Free energy of the three-level solid-on-solid model on the king's-move lattice

The infinite king's-move lattice has a site at each integer (x,y). Bonds join sites that differ by (1,0), (0,1), (1,−1) or (1,1). Each site has a height h = 0 to 2, with steps gᵢⱼ = |hᵢ − hⱼ|, and eᵢ is 1 at either wall (h = 0 or 2) and 0 between them. The Boltzmann weight has a factor (5/6)^gᵢⱼ for each bond and (4/3)^eᵢ for each site. Z sums these weights on a box of N sites with free boundaries. Bound p = lim (ln Z)/N, which is −βf per site.

Bounds are rounded outwards (lower ones down, upper ones up). Gaps and percentages come from the printed numbers, unless stated otherwise.

Give the states 0, 1, 2 independent probabilities (3/10, 2/5, 3/10) on every site. By Gibbs–Bogoliubov, p is at least any state's entropy plus its mean log weight, here 1.0889 + (84/25) ln(5/6) + (3/5) ln(4/3), so p ≥ 0.6489.

Order the sites by y, then x, and write the weight as a product of one factor W per site, which depends on that site and on a few earlier ones, its shield. Summing over the last site turns its W into a number R(shield), and so on backwards, so each site multiplies Z by between min R and max R. Moving a positive factor from some sites in one W to their translates in another leaves p unchanged, and can make R more even. Site 0 is the origin, and its shield is the first k of 1, 2, … = (−1,0), (1,−1), (0,−1), (−1,−1), (2,−1), (−2,0), (3,−1), (−3,0). Shield states are listed up to reflecting the heights.

With nothing moved, only the sites that interact with site 0 matter.
W = (5/6)^(g₀₁ + g₀₂ + g₀₃ + g₀₄) · (4/3)^e₀. The 41 sums run from R(0022) = 2×0.643 + 0.482 = 1.768 to R(1111) = 2×0.643 + 1 = 2.286.
Hence, rounding outwards, 1.768 ≤ e^p ≤ 2.287, and 0.569 ≤ p ≤ 0.828.

At k = 4, move factors from 1 to 0; 1,3 to 0,2; 2,3 to 0,1 and 3,4 to 0,1.
W = (5/6)^(g₀₁ + g₀₂ + g₀₃ + g₀₄) · (4/3)^e₀ · (16/17)^(e₀ − e₁) · (40/41)^(g₀₁ + g₀₂ − g₁₃ − g₂₃) · (39/40)^(g₀₁ − g₃₄). The 41 sums run from R(0222) = 0.4465 + 0.4996 + 0.8802 ≈ 1.826 to R(0010) = 1.197 + 0.615 + 0.345 = 2.157.
Hence, rounding outwards, 1.826 ≤ e^p ≤ 2.158, and 0.602 ≤ p ≤ 0.770.

Next, arbitrary moved factors are optimized for each side separately, the lower one by a local search. The upper bound is then the Markov entropy decomposition, which replaces the entropy per site by that of a site given its shield. Gaps are relative to Δ = p − 0.6421, the gain over uniformly random states, which is 0.0466 at the midpoint of the best bounds.
k | shield states | p ≥ | p ≤ | gap/Δ | time
4 | 41 | 0.663 | 0.716 | 114% | 0.1 s
5 | 122 | 0.671 | 0.710 | 84% | 0.1 s
6 | 365 | 0.682 | 0.696 | 30% | 0.3 s
7 | 1,094 | 0.6847 | 0.6927 | 17% | 0.7 s
8 | 3,281 | 0.6864 | 0.6909 | 9.7% | 5 s

Adding (−2,0) at k = 6 divides the gap by 2.8, while adding (2,−1) at k = 5 removes 26% of it. The Bethe approximation, 0.6780, lies 18% of Δ below the best lower bound. At k = 6, the upper bound is 0.828 with nothing moved, 0.776 with one-site factors, 0.698 with pairs, 0.697 with triples and 0.696 with four-site factors, as with all factors. Leaving one site that doesn't interact with site 0 out of the k = 6 shield raises the unrounded upper bound by these shares of Δ: (2,−1) 40%, (−2,0) 30%.

The local distribution that attains the k = 8 upper bound has, uncertified, ⟨gᵢⱼ⟩ = 0.717 and ⟨eᵢ⟩ = 0.647, against 0.840 and 0.600 in the product state. With the weight (4/3)^(eᵢ) changed to w^(eᵢ), w = 10/9 gives p ≤ 0.5795 and w = 8/5 gives p ≤ 0.8151. As p is convex in ln w, with slope ⟨eᵢ⟩, chords to p ≥ 0.6864 prove 0.58 ≤ ⟨eᵢ⟩ ≤ 0.71, averaged over sites.